Squares of spin sums for a Heisenberg magnet on a graph of seven sites and twelve bonds

Site i has spin sᵢ and spin vector Sᵢ (ħ = 1). Enclose the lowest eigenvalue E₀ of
  (a) H = 3S₁·S₂ + 2S₁·S₃ + 2S₂·S₃ + 3S₂·S₄ + 3S₂·S₅ + 2S₃·S₄ + 2S₃·S₅ + 2S₃·S₆ + 2S₃·S₇ + 3S₄·S₅ + 3S₄·S₇ + 3S₅·S₆, with all spins 5/2
  (b) H = 2S₁·S₂ + 2S₁·S₃ + S₂·S₃ + 3S₂·S₄ + 3S₂·S₅ + S₃·S₄ + S₃·S₅ + 2S₃·S₆ + 2S₃·S₇ + 3S₄·S₅ + 2S₄·S₇ + 2S₅·S₆, with all spins 5/2

Bounds are rounded outwards (lower ones down, upper ones up). Percentages come from the rounded numbers as printed, and those for product states are rounded up.

(a) Each Sᵢ² is a number, so any diagonal may be added to the matrix of couplings. The diagonal (3, 6, 4, 6, 6, 3, 3) makes it positive semidefinite:
  2H + 3S₁² + 6S₂² + 4S₃² + 6S₄² + 6S₅² + 3S₆² + 3S₇² = (1/3)(3S₁ + 3S₂ + 2S₃)² + 3(S₂ + S₄ + S₅)² + (1/3)(2S₃ + 3S₄ + 3S₇)² + (1/3)(2S₃ + 3S₅ + 3S₆)².
So E₀ ≥ −[3·(35/4) + 6·(35/4) + 4·(35/4) + 6·(35/4) + 6·(35/4) + 3·(35/4) + 3·(35/4)]/2 = −1085/8 = −135.625. Not every square can vanish:
  (3S₁ + 3S₂ + 2S₃)² ≥ 5. With A = S₁ + S₂ and B = S₃ it equals 6(A + B)² + 3A² − 2B², which is least when A + B, A and B have the spins 1/2, 2 and 5/2.
  (S₂ + S₄ + S₅)² ≥ 3/4, as its spin is at least 1/2.
  (2S₃ + 3S₄ + 3S₇)² ≥ 5. With A = S₃ and B = S₄ + S₇ it equals 6(A + B)² − 2A² + 3B², which is least when the spins are 1/2, 5/2 and 2.
  (2S₃ + 3S₅ + 3S₆)² ≥ 5. With A = S₃ and B = S₅ + S₆ it equals 6(A + B)² − 2A² + 3B², which is least when the spins are 1/2, 5/2 and 2.
This adds [(1/3)·5 + 3·(3/4) + (1/3)·5 + (1/3)·5]/2, and E₀ ≥ −132.

For an upper bound, take coherent spins in a plane, with sites 1 to 7 at 0°, 210°, 90°, 90°, 330°, 180°, 270°. Each bond gives its coupling times sᵢsⱼ times a cosine. Leaving out any zeros, ⟨H⟩ = (75/4)·(−√3/2) + (25/2)·(−1/2) + (75/4)·(−1/2) + (75/4)·(−1/2) + 25/2 + (25/2)·(−1/2) + (25/2)·(−1) + (75/4)·(−1/2) + (75/4)·(−1) + (75/4)·(−√3/2) = −475/8 − 75√3/4 ≤ −91.8509. For classical vectors of lengths sᵢ the same identity gives H ≥ −775/8, so no product state is more than 5.5% deeper.

To do better, take the state with
  S₂ + S₆ (spin 5) and S₁ + S₅ (spin 5) coupled to spin 0, with scalar product −30
  the singlet S₄·S₇ = −35/4
  S₃ᶻ = 5/2
In a group of sites at its largest spin p, Sᵢ acts as sᵢ/p times the group's spin, and an inner bond gives sᵢsⱼ. A bond between separate factors of the state gives ⟨Sᵢᶻ⟩⟨Sⱼᶻ⟩. This gives ⟨H⟩ = 3·(−15/2) + 3·(−15/2) + 3·(−35/4) + 3·(−15/2) = −375/4 = −93.75.

Hence −132 ≤ E₀ ≤ −93.75, a gap of 41% of the trial energy's depth below the spectrum's mean (at 0).

(b) The diagonal (3, 13/3, 13/3, 13/3, 13/3, 3, 3) makes the couplings positive semidefinite:
  2H + 3S₁² + (13/3)S₂² + (13/3)S₃² + (13/3)S₄² + (13/3)S₅² + 3S₆² + 3S₇² = (1/3)(3S₁ + 2S₂ + 2S₃)² + (1/3)(2S₃ + 2S₅ + 3S₆)² + (1/3)(2S₃ + 2S₄ + 3S₇)² + (1/3)(−S₂ + S₃ − S₄ − S₅)² + (8/3)(S₂ + S₄ + S₅)².
So E₀ ≥ −[3·(35/4) + (13/3)·(35/4) + (13/3)·(35/4) + (13/3)·(35/4) + (13/3)·(35/4) + 3·(35/4) + 3·(35/4)]/2 = −2765/24 ≥ −115.2084. Also
  (3S₁ + 2S₂ + 2S₃)² ≥ 27/4. With A = S₁ and B = S₂ + S₃ it equals 6(A + B)² + 3A² − 2B², which is least when the spins are 1/2, 5/2 and 3.
  (2S₃ + 2S₅ + 3S₆)² ≥ 27/4. With A = S₃ + S₅ and B = S₆ it equals 6(A + B)² − 2A² + 3B², which is least when the spins are 1/2, 3 and 5/2.
  (2S₃ + 2S₄ + 3S₇)² ≥ 27/4. With A = S₃ + S₄ and B = S₇ it equals 6(A + B)² − 2A² + 3B², which is least when the spins are 1/2, 3 and 5/2.
  (−S₂ + S₃ − S₄ − S₅)² ≥ 5. With A = S₂ + S₄ + S₅ and B = S₃ it equals −(A + B)² + 2A² + 2B², which is least when the spins are 4, 3/2 and 5/2.
  (S₂ + S₄ + S₅)² ≥ 3/4, as its spin is at least 1/2.
This adds [(1/3)·(27/4) + (1/3)·(27/4) + (1/3)·(27/4) + (1/3)·5 + (8/3)·(3/4)]/2, and E₀ ≥ −110.

For an upper bound, take coherent spins in a plane, with sites 1 to 7 at 0°, 120°, 240°, 240°, 0°, 120°, 60°. Then ⟨H⟩ = (25/2)·(−1/2) + (25/2)·(−1/2) + (25/4)·(−1/2) + (75/4)·(−1/2) + (75/4)·(−1/2) + 25/4 + (25/4)·(−1/2) + (25/2)·(−1/2) + (25/2)·(−1) + (75/4)·(−1/2) + (25/2)·(−1) + (25/2)·(−1/2) = −625/8 = −78.125. For classical vectors the same identity gives H ≥ −1975/24, so no product state is more than 5.4% deeper.

Hence −110 ≤ E₀ ≤ −78.125, a gap of 41% of the trial energy's depth below the spectrum's mean (at 0).